Mean-field theory and entanglement in the Ising model in a tilted field on an open chain of three sites

Each site has a spin ½ with Pauli matrices X, Y, Z, and a string is a product of these. Is the lowest energy of a product of single-site states also a lower bound on the lowest eigenvalue E₀?
  (a) H = Z₁Z₂ + 3Z₂Z₃ − 3X₁ − 2X₂ − 3X₃ − 2Z₁ − 2Z₂ − Z₃
  (b) H = 2Z₁Z₂ + 2Z₂Z₃ − 4X₁ − 4X₂ − 4X₃ − Z₁ − Z₂ − Z₃
  (c) H = Z₁Z₂ + Z₂Z₃ − 3X₁ − X₂ − 3X₃ − Z₁ − Z₂ − Z₃

Bounds are rounded outwards (lower ones down, upper ones up). Percentages come from the rounded numbers as printed.

(a) Such a product, with Bloch vectors (xᵢ, yᵢ, zᵢ), has the energy E = z₁z₂ + 3z₂z₃ − 3x₁ − 2x₂ − 3x₃ − 2z₁ − 2z₂ − z₃. Each vector has length at most 1, so with one Lagrange multiplier for each site,
  L = 4(x₁² + z₁²) + 4(x₂² + z₂²) + 4(x₃² + z₃²) ≤ 12,
and completing the squares gives
  2E + L + 57/8 = (2x₂ − 1)² + (1/4)(4x₁ − 3)² + (1/4)(4x₃ − 3)² + (1/4)(4z₁ + z₂ − 2)² + (1/4)(3z₂ + 4z₃ − 1)² + (3/8)(2z₂ − 1)².
So every product of single-site states, and every mixture of them, has E ≥ −(12 + 57/8)/2 = −153/16 = −9.5625.

Now allow entanglement, and take the state (unnormalized, with Z = 1 on ↑):
  4|↑↑↑⟩ + 6|↑↑↓⟩ + 4|↑↓↑⟩ + 2|↑↓↓⟩ + 3|↓↑↑⟩ + 4|↓↑↓⟩ + 2|↓↓↑⟩ + |↓↓↓⟩ on sites 1, 2 and 3, with ⟨X₁⟩ = ⟨X₃⟩ = 46/51, ⟨Z₁⟩ = 7/17, ⟨X₂⟩ = 38/51, ⟨Z₂⟩ = 26/51, ⟨Z₃⟩ = −2/17, ⟨Z₁Z₂⟩ = 2/17, ⟨Z₂Z₃⟩ = −7/17
This gives ⟨H⟩ = 2/17 + 3·(−7/17) − 3·(46/51) − 2·(38/51) − 3·(46/51) − 2·(7/17) − 2·(26/51) + 2/17 = −497/51 ≤ −9.7450. That is 1.9% deeper than the bound on products. So mean-field theory gives no lower bound, and every ground state is entangled.

On any set of mutually anticommuting strings P, Σ⟨P⟩² ≤ 1, because the operator Σ⟨P⟩P has the mean Σ⟨P⟩² and squares to that same number. These inequalities can be added with weights. The weighted sets
  4 × {X₁, Z₁}
  4 × {X₂, Z₂}
  2 × {Z₁Z₂, X₁}
  2 × {X₃, Z₃}
  1 × {Z₂Z₃, X₂}
  5 × {Z₂Z₃, X₃}
add up to 2⟨Z₁Z₂⟩² + 6⟨Z₂Z₃⟩² + 6⟨X₁⟩² + 5⟨X₂⟩² + 7⟨X₃⟩² + 4⟨Z₁⟩² + 4⟨Z₂⟩² + 2⟨Z₃⟩² ≤ 18. By Cauchy–Schwarz, with each squared coupling divided by its coefficient in that sum,
  ⟨H⟩² ≤ 18·(1/2 + 9/6 + 9/6 + 4/5 + 9/7 + 4/4 + 4/4 + 1/2) = 5094/35,
so all states have ⟨H⟩ ≥ −12.0642.

Hence −12.0642 ≤ E₀ ≤ −9.7450, a gap of 24% of the trial energy's depth below the spectrum's mean (at 0). Numerically (uncertified) E₀ ≈ −9.7710, so the lower bound has 99% of the slack.

(b) Here E = 2z₁z₂ + 2z₂z₃ − 4x₁ − 4x₂ − 4x₃ − z₁ − z₂ − z₃. With
  L = 5(x₁² + z₁²) + 4(x₂² + z₂²) + 5(x₃² + z₃²) ≤ 14,
we have
  2E + L + 649/60 = 4(x₂ − 1)² + (1/5)(5x₁ − 4)² + (1/5)(5x₃ − 4)² + (1/5)(5z₁ + 2z₂ − 1)² + (1/5)(2z₂ + 5z₃ − 1)² + (1/60)(12z₂ − 1)².
So every product of single-site states has E ≥ −(14 + 649/60)/2 = −1489/120 ≥ −12.4084.

Now allow entanglement, and take the state:
  4|↑↑↑⟩ + 4|↑↑↓⟩ + 5|↑↓↑⟩ + 3|↑↓↓⟩ + 4|↓↑↑⟩ + 4|↓↑↓⟩ + 3|↓↓↑⟩ + 2|↓↓↓⟩ on sites 1, 2 and 3, with ⟨X₁⟩ = ⟨X₃⟩ = 106/111, ⟨Z₁⟩ = ⟨Z₃⟩ = 7/37, ⟨X₂⟩ = 104/111, ⟨Z₂⟩ = 17/111, ⟨Z₁Z₂⟩ = ⟨Z₂Z₃⟩ = −7/37
This gives ⟨H⟩ = 2·(−7/37) + 2·(−7/37) − 4·(106/111) − 4·(104/111) − 4·(106/111) − 7/37 − 17/111 − 7/37 = −469/37 ≤ −12.6756. That is 2.2% deeper than the bound on products, so the ground state is entangled.

The weighted sets
  3 × {X₁, Z₁}
  3 × {X₂, Z₂}
  4 × {Z₁Z₂, X₁}
  2 × {Z₁Z₂, X₂}
  3 × {X₃, Z₃}
  2 × {Z₂Z₃, X₂}
  4 × {Z₂Z₃, X₃}
add up to 6⟨Z₁Z₂⟩² + 6⟨Z₂Z₃⟩² + 7⟨X₁⟩² + 7⟨X₂⟩² + 7⟨X₃⟩² + 3⟨Z₁⟩² + 3⟨Z₂⟩² + 3⟨Z₃⟩² ≤ 21. By Cauchy–Schwarz,
  ⟨H⟩² ≤ 21·(4/6 + 4/6 + 16/7 + 16/7 + 16/7 + 1/3 + 1/3 + 1/3) = 193,
so all states have ⟨H⟩ ≥ −√193 ≥ −13.8925.

Hence −13.8925 ≤ E₀ ≤ −12.6756, a gap of 9.6% of the trial energy's depth below the spectrum's mean (at 0). Numerically E₀ ≈ −12.7138, so the lower bound has 97% of the slack.

(c) Here E = z₁z₂ + z₂z₃ − 3x₁ − x₂ − 3x₃ − z₁ − z₂ − z₃. With
  L = (10/3)(x₁² + z₁²) + (4/3)(x₂² + z₂²) + (10/3)(x₃² + z₃²) ≤ 8,
we have
  2E + L + 1533/220 = (1/12)(4x₂ − 3)² + (1/30)(10x₁ − 9)² + (1/30)(10x₃ − 9)² + (1/30)(10z₁ + 3z₂ − 3)² + (1/30)(3z₂ + 10z₃ − 3)² + (1/165)(11z₂ − 6)².
So every product of single-site states has E ≥ −(8 + 1533/220)/2 = −3293/440 ≥ −7.4841.

Now allow entanglement, and take the state:
  5|↑↑↑⟩ + 5|↑↑↓⟩ + 5|↑↓↑⟩ + 3|↑↓↓⟩ + 5|↓↑↑⟩ + 5|↓↑↓⟩ + 3|↓↓↑⟩ + 2|↓↓↓⟩ on sites 1, 2 and 3, with ⟨X₁⟩ = ⟨X₃⟩ = 142/147, ⟨Z₁⟩ = ⟨Z₃⟩ = 1/7, ⟨X₂⟩ = 130/147, ⟨Z₂⟩ = 53/147, ⟨Z₁Z₂⟩ = ⟨Z₂Z₃⟩ = −1/7
This gives ⟨H⟩ = −1/7 − 1/7 − 3·(142/147) − 130/147 − 3·(142/147) − 1/7 − 53/147 − 1/7 = −373/49 ≤ −7.6122. That is 1.7% deeper than the bound on products, so the ground state is entangled.

The weighted sets
  4 × {X₁, Z₁}
  3 × {X₂, Z₂}
  4 × {Z₁Z₂, X₁}
  4 × {X₃, Z₃}
  4 × {Z₂Z₃, X₃}
add up to 4⟨Z₁Z₂⟩² + 4⟨Z₂Z₃⟩² + 8⟨X₁⟩² + 3⟨X₂⟩² + 8⟨X₃⟩² + 4⟨Z₁⟩² + 3⟨Z₂⟩² + 4⟨Z₃⟩² ≤ 19. By Cauchy–Schwarz,
  ⟨H⟩² ≤ 19·(1/4 + 1/4 + 9/8 + 1/3 + 9/8 + 1/4 + 1/3 + 1/4) = 893/12,
so all states have ⟨H⟩ ≥ −8.6266.

Hence −8.6266 ≤ E₀ ≤ −7.6122, a gap of 13% of the trial energy's depth below the spectrum's mean (at 0). Numerically E₀ ≈ −7.6208, so the lower bound has over 99% of the slack.